Casimir inequalities for a spin-(½, 3/2, ½, 3/2, ½, ½) Heisenberg strip with six sites and three triangles per cell

Each cell n ∈ ℤ has spins aₙ, bₙ, cₙ, dₙ, fₙ and gₙ of lengths ½, 3/2, ½, 3/2, ½ and ½ (ħ = 1), and

H = Σₙ [2 (aₙ·bₙ + dₙ·fₙ + bₙ·cₙ + cₙ·dₙ + bₙ·dₙ + fₙ·gₙ + gₙ·aₙ₊₁) + aₙ·cₙ + cₙ·fₙ].

Bound the ground-state energy per cell, e, in exact rationals by adding angular momenta.

Bounds and percentage ranges are rounded outwards (lower ends down, upper ends up), but a fraction's decimal after ≈ is rounded to the nearest. The gap and percentages come from the printed bounds.

Averaged over n, let x = ⟨aₙ·bₙ + dₙ·fₙ⟩/2, y = ⟨aₙ·cₙ + cₙ·fₙ⟩/2, z = ⟨bₙ·cₙ + cₙ·dₙ⟩/2, u = ⟨bₙ·dₙ⟩ and v = ⟨fₙ·gₙ + gₙ·aₙ₊₁⟩/2, so that e = 4x + 2y + 4z + 2u + 4v. A block here is two groups of spins, with one coupling inside each and one between them. The pairs in a group of total length A add up to [A(A + 1) − Σs(s + 1)]/2, and groups of lengths A ≥ B have a scalar product in [−B(A + 1), AB]. A block's lowest level, averaged over its images under the lattice's symmetries, is a linear inequality on the means, and a linear program combines these.

Single bonds give x ≥ −5/4, y ≥ −3/4, z ≥ −5/4, u ≥ −15/4 and v ≥ −3/4, so e ≥ −5 − 3/2 − 5 − 15/2 − 3 = −22.

Blocks of three spins:
- With b₁ + c₁ of length 1 or 2, 4 a₁·(b₁ + c₁) + b₁·c₁ is at least −4 − 5/4 = −21/4 or −6 + 3/4 = −21/4, so 4x + 4y + z ≥ −21/4 (the last optimum had −37/4).
- b₁·(a₁ + d₁) ≥ −3/2×(2 + 1), so x + u ≥ −9/2 (was −5).
- f₁·(d₁ + g₁) ≥ −½×(2 + 1), so x + v ≥ −3/2 (was −2).
- (b₁ + c₁ + d₁)² ≥ 3/4 (spin ½ or more) puts its three pairs' sum at or above (3/4 − 2×15/4 − 3/4)/2, so 2z + u ≥ −15/4 (was −25/4).
- g₁·(f₁ + a₂) ≥ −½×(1 + 1), so v ≥ −1/2 (was −3/4).
Then e = (1/2)(4x + 4y + z) + (1/4)(x + u) + (7/4)(x + v) + (7/4)(2z + u) + (9/4)v ≥ −21/8 − 9/8 − 21/8 − 105/16 − 9/8 = −225/16 = −14.0625. An optimal point is x = −1, y = −9/32, z = −1/8, u = −7/2, v = −1/2.

Blocks of four spins:
- With b₁ + c₁ of length 1 or 2, 2 (a₁ + d₁)·(b₁ + c₁) + 3 b₁·c₁ is at least −6 − 15/4 = −39/4 or −12 + 9/4 = −39/4, so 2x + 2y + 5z + 2u ≥ −39/4 (was −163/16).
- f₁·(c₁ + d₁ + g₁) ≥ −½×(5/2 + 1), so x + y + v ≥ −7/4 (was −57/32).
Then e = (4/5)(2x + 2y + 5z + 2u) + (2/5)(x + y + v) + (2/5)(x + u) + (8/5)(x + v) + 2v ≥ −39/5 − 7/10 − 9/5 − 12/5 − 1 = −137/10 = −13.7. An optimal point is x = −1, y = −1/4, z = −1/20, u = −7/2, v = −1/2. Such blocks of five or six gain nothing in x, y, z, u and v alone.

Bring in the uncoupled p = ⟨aₙ·dₙ + bₙ·fₙ⟩/2, which must cancel in the end:
- With a₁ + c₁ + d₁ of length ½, 3/2 or 5/2, 5 b₁·(a₁ + c₁ + d₁) + 3 (a₁·c₁ + a₁·d₁ + c₁·d₁) is at least −25/4 − 27/4 = −13, −75/4 − 9/4 = −21 or −105/4 + 21/4 = −21, so 5x + 3y + 8z + 5u + 3p ≥ −21.
- a₁·d₁ ≤ ½×3/2, so p ≤ 3/4.
Then e = (4/9)(2x + 2y + 5z + 2u) + (2/9)(5x + 3y + 8z + 5u + 3p) + (4/9)(x + y + v) + (14/9)(x + v) + 2v − (2/3)p ≥ −13/3 − 14/3 − 7/9 − 7/3 − 1 − 1/2 = −245/18 ≈ −13.6111. An optimal point is x = −1, y = −1/4, z = −5/36, u = −59/18, v = −1/2, p = 3/4.

Bring in the uncoupled q = ⟨dₙ·gₙ + gₙ·bₙ₊₁⟩/2 and r = ⟨cₙ·gₙ + gₙ·cₙ₊₁⟩/2, which must cancel in the end:
- With c₁ + d₁ + g₁ of length ½, 3/2 or 5/2, 5 f₁·(c₁ + d₁ + g₁) + c₁·d₁ + c₁·g₁ + d₁·g₁ is at least −15/4 − 9/4 = −6, −25/4 − 3/4 = −7 or −35/4 + 7/4 = −7, so 5x + 5y + z + 5v + q + r ≥ −7.
- With c₁ + d₁ of length 1 or 2, −4 g₁·(c₁ + d₁) + c₁·d₁ is at least −2 − 5/4 = −13/4 or −4 + 3/4 = −13/4, so z − 4q − 4r ≥ −13/4.
Then e = (3/8)(2x + 2y + 5z + 2u) + (1/4)(5x + 3y + 8z + 5u + 3p) + (1/10)(5x + 5y + z + 5v + q + r) + (3/2)(x + v) + (1/40)(z − 4q − 4r) + 2v − (3/4)p ≥ −117/32 − 21/4 − 7/10 − 9/4 − 13/160 − 1 − 9/16 = −27/2 = −13.5. An optimal point is x = −1, y = 0, z = −1/4, u = −13/4, v = −1/2, p = 3/4, q = 3/4, r = 0.

All two-group blocks of up to six among seven consecutive spins (ordered a₁, b₁, c₁, d₁, f₁, g₁, a₂, …), with 21 unknowns, stay at −27/2. The uncoupled p, q and r were picked with hindsight, by trying subsets of the means in this program's certificate.

From above, take products of blocks in which two groups at full length are coupled to their least total spin. The projection theorem gives the moments, and a bond between blocks has their product. Periods of 1 and 2 cells were searched.
- Single spins, repeated every two cells: point a₁, c₁, d₁, g₁, b₂, c₂, f₂ up and b₁, f₁, a₂, d₂, g₂ down. Then x = −3/4, y = (2×1/4 − 2×1/4)/4 = 0, z = (−2×3/4 + 2×3/4)/4 = 0, u = −9/4 and v = −1/4, so e ≤ −17/2 = −8.5.
- Pairs, repeated every cell: couple a₁ with c₁ to a singlet, so that ⟨a₁·c₁⟩ = −3/4; likewise f₁ with g₁; couple b₁ with d₁ to a singlet, so that ⟨b₁·d₁⟩ = −15/4. Then x = 0, y = (−3/4 + 0)/2 = −3/8, z = 0, u = −15/4 and v = (−3/4 + 0)/2 = −3/8, so e ≤ −39/4 = −9.75.
- Up to five spins, repeated every cell: couple a₁ + d₁ (spin 2) with b₁ + c₁ (spin 2) to a singlet, so that, for example, ⟨a₁·c₁⟩ = −3/8, ⟨b₁·d₁⟩ = −27/8 and ⟨a₁·b₁⟩ = −9/8; couple f₁ with g₁ to a singlet, so that ⟨f₁·g₁⟩ = −3/4. Then x = (−9/8 + 0)/2 = −9/16, y = (−3/8 + 0)/2 = −3/16, z = (3/4 − 9/8)/2 = −3/16, u = −27/8 and v = (−3/4 + 0)/2 = −3/8, so e ≤ −93/8 = −11.625.

Numerically, weighted clusters of 10 spins certify e ≥ −12.647 (0.2 s for the best cluster tried), and a matrix-product state of bond dimension 32 certifies e ≤ −12.592 (0.8 s). The gap between the rational bounds −27/2 and −93/8 is 1.88, about 15% of |e| ≈ 12.592. By the numerical bounds, the rational lower bound's own error is 45 to 49% of that gap.

The matrix-product state has x = −0.9752, y = −0.0175, z = −0.2245, u = −3.1141, v = −0.3825, p = 0.6401, q = 0.4815 and r = −0.0604 (uncertified). Its excess over −27/2 is the sum of each inequality's slack times its multiplier:

inequality | slack | multiplier | product
2x + 2y + 5z + 2u ≥ −39/4 | 0.4139 | 3/8 | 0.1552
5x + 3y + 8z + 5u + 3p ≥ −21 | 0.6253 | 1/4 | 0.1563
5x + 5y + z + 5v + q + r ≥ −7 | 0.3206 | 1/10 | 0.0321
x + v ≥ −3/2 | 0.1423 | 3/2 | 0.2135
z − 4q − 4r ≥ −13/4 | 1.3411 | 1/40 | 0.0335
v ≥ −1/2 | 0.1175 | 2 | 0.2350
p ≤ 3/4 | 0.1099 | 3/4 | 0.0824

These products, from the rounded means, add up to 0.9080.

With coupling J on the x, z, u and v bonds, e = 2Jx + 2y + 2Jz + Ju + 2Jv. Keep to coupled pairs. Other blocks then matter too:
- c₁·(a₁ + f₁) ≥ −½×(1 + 1), so y ≥ −1/2.
- With a₁ + c₁ of length 0 or 1, 2 b₁·(a₁ + c₁) + 5 a₁·c₁ is at least 0 − 15/4 = −15/4 or −5 + 5/4 = −15/4, so 2x + 5y + 2z ≥ −15/4.
- With b₁ + d₁ of length 0, 1, 2 or 3, −2 c₁·(b₁ + d₁) + b₁·d₁ is at least 0 − 15/4 = −15/4, −1 − 11/4 = −15/4, −2 − 3/4 = −11/4 or −3 + 9/4 = −3/4, so −4z + u ≥ −15/4.

J | optimal x, y, z, u, v | e ≥
0 to 22/43 | −5/8, −1/2, 0, −15/4, −1/2 | −1 − 6J
22/43 to 1 | −32/39, −67/156, 1/52, −191/52, −1/2 | −67/78 − (979/156)J
1 to 10/9 | −43/52, −11/26, 1/52, −191/52, −1/2 | −11/13 − (327/52)J
10/9 to 5/2 | −1, −1/4, −1/20, −7/2, −1/2 | −1/2 − (33/5)J
5/2 to 4 | −1, −1/16, −1/8, −7/2, −1/2 | −1/8 − (27/4)J